Bazley's bounds for two electrons on a 3-sphere

Two electrons on the surface of a 3-sphere in ℝ⁴ have H = −½(∇₁² + ∇₂²) + V, with V = 5/r along the chord r, for unit radius. For a radius of 5 bohr the energy is E/25 hartree. E is the lowest level of symmetry ¹Fᵉ, whose states are functions of r times (ζ₁z₂ − ζ₂z₁)(ζ₁² − ζ₂²), with ζ = x + iy.

Bounds are rounded outwards (lower ones down, upper ones up). Gaps come from the printed numbers.

Write the state as f(r) times the free state with orbital momenta 1 and 3. On f, H = 9 + K + V, and means ⟨…⟩ have the weight r⁶(4 − r²)^(5/2) on [0, 2]. Here Krᵏ = ¼k(k + 12) rᵏ − k(k + 5) rᵏ⁻², so Kr² = −14 + 7r² and Kr⁴ = −36r² + 16r⁴. ⟨Krᵏ⟩ = 0 and ⟨r⟩ = μ = (65536/15015)/π ≈ 1.389328 give ⟨r⁻¹⟩ = (13/24)μ, ⟨r²⟩ = 2, ⟨r³⟩ = (32/15)μ, ⟨r⁴⟩ = 9/2, ⟨r⁵⟩ = (256/51)μ, ⟨r⁶⟩ = 11, ⟨r⁷⟩ = (4096/323)μ, ⟨r⁸⟩ = 143/5 and ⟨r⁹⟩ = (32768/969)μ.

K has eigenfunctions f₀ = 1, f₁ = 1 − (1/2)r² and f₂ = 1 − (8/7)r² + (2/7)r⁴, at 0, 7 and 16, and ⟨f₁²⟩ = ⟨1 − r² + (1/4)r⁴⟩ = 1 − 2 + 9/8 = 1/8 and ⟨f₂²⟩ = ⟨1 − (16/7)r² + (92/49)r⁴ − (32/49)r⁶ + (4/49)r⁸⟩ = 1 − 32/7 + 414/49 − 352/49 + 572/245 = 1/35. If P projects on the first n, Schwarz's inequality gives Bazley's V ≥ P(PV⁻¹P)⁻¹P. K plus this smaller operator is an n × n matrix with all other levels untouched, so its levels are lower bounds. V⁻¹ = r/5 needs
⟨f₀|r|f₀⟩ = ⟨r⟩ = μ
⟨f₀|r|f₁⟩ = ⟨r − (1/2)r³⟩ = μ − (16/15)μ = −(1/15)μ
⟨f₁|r|f₁⟩ = ⟨r − r³ + (1/4)r⁵⟩ = μ − (32/15)μ + (64/51)μ = (31/255)μ
⟨f₀|r|f₂⟩ = ⟨r − (8/7)r³ + (2/7)r⁵⟩ = μ − (256/105)μ + (512/357)μ = −(1/255)μ
⟨f₁|r|f₂⟩ = ⟨r − (23/14)r³ + (6/7)r⁵ − (1/7)r⁷⟩ = μ − (368/105)μ + (512/119)μ − (4096/2261)μ = −(67/4845)μ
⟨f₂|r|f₂⟩ = ⟨r − (16/7)r³ + (92/49)r⁵ − (32/49)r⁷ + (4/49)r⁹⟩ = μ − (512/105)μ + (23552/2499)μ − (131072/15827)μ + (131072/47481)μ = (6493/237405)μ.
Normalized, V⁻¹ ≈ [[0.2779, −0.05239, −0.006447], [−0.05239, 0.2702, −0.06430], [−0.006447, −0.06430, 0.2660]], which is inverted before rounding.
n = 1 gives the level 5/(μ) ≈ 3.599 < 7, so E − 9 ≥ 3.598.
For n = 2, inverting and adding K gives [[3.7354, 0.7242], [0.7242, 10.8409]], with lowest eigenvalue 7.28815 − √(3.55275² + 0.7242²) ≈ 3.662 < 16, so E − 9 ≥ 3.662.
For n = 3, inverting and adding K gives [[3.7554, 0.7955, 0.2833], [0.7955, 11.0948, 1.0091], [0.2833, 1.0091, 20.0104]], with lowest eigenvalue 3.668 < 27, so E − 9 ≥ 3.668.

From above, ⟨1/r − (1/2)r⟩ = (13/24)μ − (1/2)μ = (1/24)μ and ⟨1/r − r + (1/4)r³⟩ = (13/24)μ − μ + (8/15)μ = (3/40)μ give the Ritz matrix [[3.763, 0.819], [0.819, 11.168]], with lowest eigenvalue 7.4655 − √(3.7025² + 0.819²) ≈ 3.673. Here are the bounds on E − 9, with gaps relative to V's shift of this level, about 3.67.
n | lower | upper | gap
1 | 3.598 | 3.763 | 4.5%
2 | 3.662 | 3.674 | 0.33%
4 | 3.66958 | 3.67032 | 0.020%
8 | 3.670176 | 3.670210 | 0.00093%
16 | 3.6702056 | 3.6702067 | 3.0×10⁻⁵%
32 | 3.670206630 | 3.670206654 | 6.5×10⁻⁷%
Even functions miss the cusp f′(0)/f(0) = 5/6. Inner projections and Rayleigh–Ritz on 4 powers of r, odd ones included (10 ms), give 3.6702066502 ≤ E − 9 ≤ 3.6702066533. Altogether 12.6702066502 ≤ E ≤ 12.6702066533.